Barta and Temple with polynomials for a quadratic-plus-quartic potential in a box

(a) A particle in the interval |x| < 1, with ψ = 0 on the boundary, has H = −d²/dx² + V with V = −4x² − 2x⁴ (ħ²/2m = 1). E₀ is its lowest energy. Enclose E₀.
(b) As in (a), with V = −8x² − 2x⁴.
(c) As in (a), with V = −12x² − 2x⁴.

Bounds are rounded outwards (lower ones down, upper ones up), the second level without V is rounded down, and energy variances are rounded up. Gaps and percentages come from the rounded numbers as printed.

(a) The ground state has no node, so work among even states. By symmetry all formulas are written for x > 0.

If ψ > 0 inside, Barta's inequality gives E₀ ≥ inf U, where U = Hψ/ψ.

For ψ = (1 − x²)(1 + x²/5) = 1 − 4x²/5 − x⁴/5, Hψ = 8/5 − 8x²/5 + 6x⁴/5 + 12x⁶/5 + 2x⁸/5, and
  (1 − x)(1 + x)(5 + x²)(U − 79/50) = 1/10 − 42x²/25 + 379x⁴/50 + 12x⁶ + 2x⁸ = (882/125)(x² − 5/42)² + 131x⁴/250 + 12x⁶ + 2x⁸ ≥ 0
so E₀ ≥ 79/50 = 1.58.

For ψ = (1 − x²)(1 + x²/10 − 11x⁴/80) = 1 − 9x²/10 − 19x⁴/80 + 11x⁶/80, Hψ = 9/5 − 23x²/20 − 101x⁴/40 + 11x⁶/4 − 3x⁸/40 − 11x¹⁰/40, and
  (1 − x)(1 + x)(80 + 8x² − 11x⁴)(U − 9/5) = 188x²/5 − 839x⁴/5 + 1001x⁶/5 − 6x⁸ − 22x¹⁰ = x²(x² − 1/2)²[(1 − x²)(50 + 22x²) + 2094/25] + (2197/50)x²(x² − 4/13)² ≥ 0
so E₀ ≥ 9/5 = 1.8.

Without V the second level of this sector is 9π²/4 > 22. As
  V + 6 = 6 − 4x² − 2x⁴ = (1 − x²)(6 + 2x²) ≥ 0
H's second level is E₁ ≥ 22 − 6 = 16 = ρ. If E₁ ≥ ρ, then (H − E₀)(H − ρ) ≥ 0, so a state of mean energy η < ρ and variance σ² gives Temple's bounds η − σ²/(ρ − η) ≤ E₀ ≤ η.

For ψ = 1 − x², (H − 2)ψ = −2x² + 2x⁴ + 2x⁶. Averaging over the normalized measure, ⟨xⁿ⟩ = 1/(n + 1). Then
  ‖ψ‖² = ⟨1 − 2x² + x⁴⟩ = 1 − 2/3 + 1/5 = 8/15
  (ψ, (H − 2)ψ) = ⟨−2x² + 4x⁴ − 2x⁸⟩ = −2/3 + 4/5 − 2/9 = −4/45
  ‖(H − 2)ψ‖² = ⟨4x⁴ − 8x⁶ − 4x⁸ + 8x¹⁰ + 4x¹²⟩ = 4/5 − 8/7 − 4/9 + 8/11 + 4/13 = 11156/45045
so η = 2 + (−4/45)/(8/15) = 11/6 and σ² = (11156/45045)/(8/15) − (1/6)² < 0.437. Thus E₀ ≥ 11/6 − 0.437/(16 − 11/6) > 1.8024.

So 1.8024 ≤ E₀ ≤ 1.8334, a gap of 1.2% of the kinetic energy (2.50). Numerically (uncertified) E₀ ≈ 1.83115. On the same scale the lower bounds 1.5800, 1.8000 and 1.8024 miss it by 10%, 1.2% and 1.2%, and the upper by 0.090%.

(b) For ψ = (1 − x²)(1 + x²/2) = 1 − x²/2 − x⁴/2, Hψ = 1 − 2x² + 2x⁴ + 5x⁶ + x⁸, and
  (1 − x)(1 + x)(2 + x²)(U − 4/5) = 2/5 − 16x²/5 + 24x⁴/5 + 10x⁶ + 2x⁸ = (x² − 1/5)²(226/25 + 54x²/5 + 2x⁴) + (24/625 − 2x²/125) ≥ 0
so E₀ ≥ 4/5 = 0.8.

For ψ = (1 − x²)(1 + 5x²/12 − 7x⁴/24) = 1 − 7x²/12 − 17x⁴/24 + 7x⁶/24, Hψ = 7/6 + x²/2 − 73x⁴/12 + 41x⁶/6 − 11x⁸/12 − 7x¹⁰/12, and
  (1 − x)(1 + x)(24 + 10x² − 7x⁴)(U − 7/6) = 85x²/3 − 757x⁴/6 + 935x⁶/6 − 22x⁸ − 14x¹⁰ = x²(x² − 1/2)²[(1 − x²)(50 + 14x²) + 1597/28] + (1369/84)x²(x² − 23/74)² ≥ 0
so E₀ ≥ 7/6 > 1.166.

As
  V + 10 = 10 − 8x² − 2x⁴ = (1 − x²)(10 + 2x²) ≥ 0
H's second level is E₁ ≥ 22 − 10 = 12 = ρ.

For ψ = 1 − x², (H − 1)ψ = 1 − 7x² + 6x⁴ + 2x⁶. Averaging over the normalized measure, ⟨xⁿ⟩ = 1/(n + 1). Then
  ‖ψ‖² = ⟨1 − 2x² + x⁴⟩ = 1 − 2/3 + 1/5 = 8/15
  (ψ, (H − 1)ψ) = ⟨1 − 8x² + 13x⁴ − 4x⁶ − 2x⁸⟩ = 1 − 8/3 + 13/5 − 4/7 − 2/9 = 44/315
  ‖(H − 1)ψ‖² = ⟨1 − 14x² + 61x⁴ − 80x⁶ + 8x⁸ + 24x¹⁰ + 4x¹²⟩ = 1 − 14/3 + 61/5 − 80/7 + 8/9 + 24/11 + 4/13 = 21764/45045
so η = 1 + (44/315)/(8/15) = 53/42 and σ² = (21764/45045)/(8/15) − (11/42)² < 0.838. Thus E₀ ≥ 53/42 − 0.838/(12 − 53/42) > 1.183.

So 1.183 ≤ E₀ ≤ 1.262, a gap of 3.1% of the kinetic energy (2.58). Numerically (uncertified) E₀ ≈ 1.2339. On the same scale the lower bounds 0.800, 1.166 and 1.183 miss it by 17%, 2.6% and 2.0%, and the upper by 1.1%.

(c) For ψ = (1 − x²)(1 + x²) = 1 − x⁴, Hψ = −2x⁴ + 12x⁶ + 2x⁸, and
  (1 − x)(1 + x)(1 + x²)(U + 1/40) = 1/40 − 81x⁴/40 + 12x⁶ + 2x⁸ = (x² − 1/8)²(171/160 + 25x²/2 + 2x⁴) + 17/2048 + 23x²/320 ≥ 0
so E₀ ≥ −1/40 = −0.025.

For ψ = (1 − x²)(1 + 23x²/30 − 2x⁴/5) = 1 − 7x²/30 − 7x⁴/6 + 2x⁶/5, Hψ = 7/15 + 2x² − 56x⁴/5 + 217x⁶/15 − 37x⁸/15 − 4x¹⁰/5, and
  (1 − x)(1 + x)(30 + 23x² − 12x⁴)(U − 17/40) = 5/4 + 2519x²/40 − 2569x⁴/8 + 4289x⁶/10 − 74x⁸ − 24x¹⁰ = x²(x² − 9/20)²[(1 − x²)(598/5 + 24x²) + 5703/25] + (5591/500)(x² − 1/3)² + 17/2250 + 491x²/30000 ≥ 0
so E₀ ≥ 17/40 = 0.425.

As
  V + 14 = 14 − 12x² − 2x⁴ = (1 − x²)(14 + 2x²) ≥ 0
H's second level is E₁ ≥ 22 − 14 = 8 = ρ.

For ψ = 1 − x², (H − 1)ψ = 1 − 11x² + 10x⁴ + 2x⁶. Averaging over the normalized measure, ⟨xⁿ⟩ = 1/(n + 1). Then
  ‖ψ‖² = ⟨1 − 2x² + x⁴⟩ = 1 − 2/3 + 1/5 = 8/15
  (ψ, (H − 1)ψ) = ⟨1 − 12x² + 21x⁴ − 8x⁶ − 2x⁸⟩ = 1 − 4 + 21/5 − 8/7 − 2/9 = −52/315
  ‖(H − 1)ψ‖² = ⟨1 − 22x² + 141x⁴ − 216x⁶ + 56x⁸ + 40x¹⁰ + 4x¹²⟩ = 1 − 22/3 + 141/5 − 216/7 + 56/9 + 40/11 + 4/13 = 52964/45045
so η = 1 + (−52/315)/(8/15) = 29/42 and σ² = (52964/45045)/(8/15) − (13/42)² < 2.11. Thus E₀ ≥ 29/42 − 2.11/(8 − 29/42) > 0.401.

So 0.425 ≤ E₀ ≤ 0.691, a gap of 9.7% of the kinetic energy (2.73). Numerically (uncertified) E₀ ≈ 0.5865. On the same scale the lower bounds −0.025, 0.425 and 0.401 miss it by 22%, 5.9% and 6.8%, and the upper by 3.8%.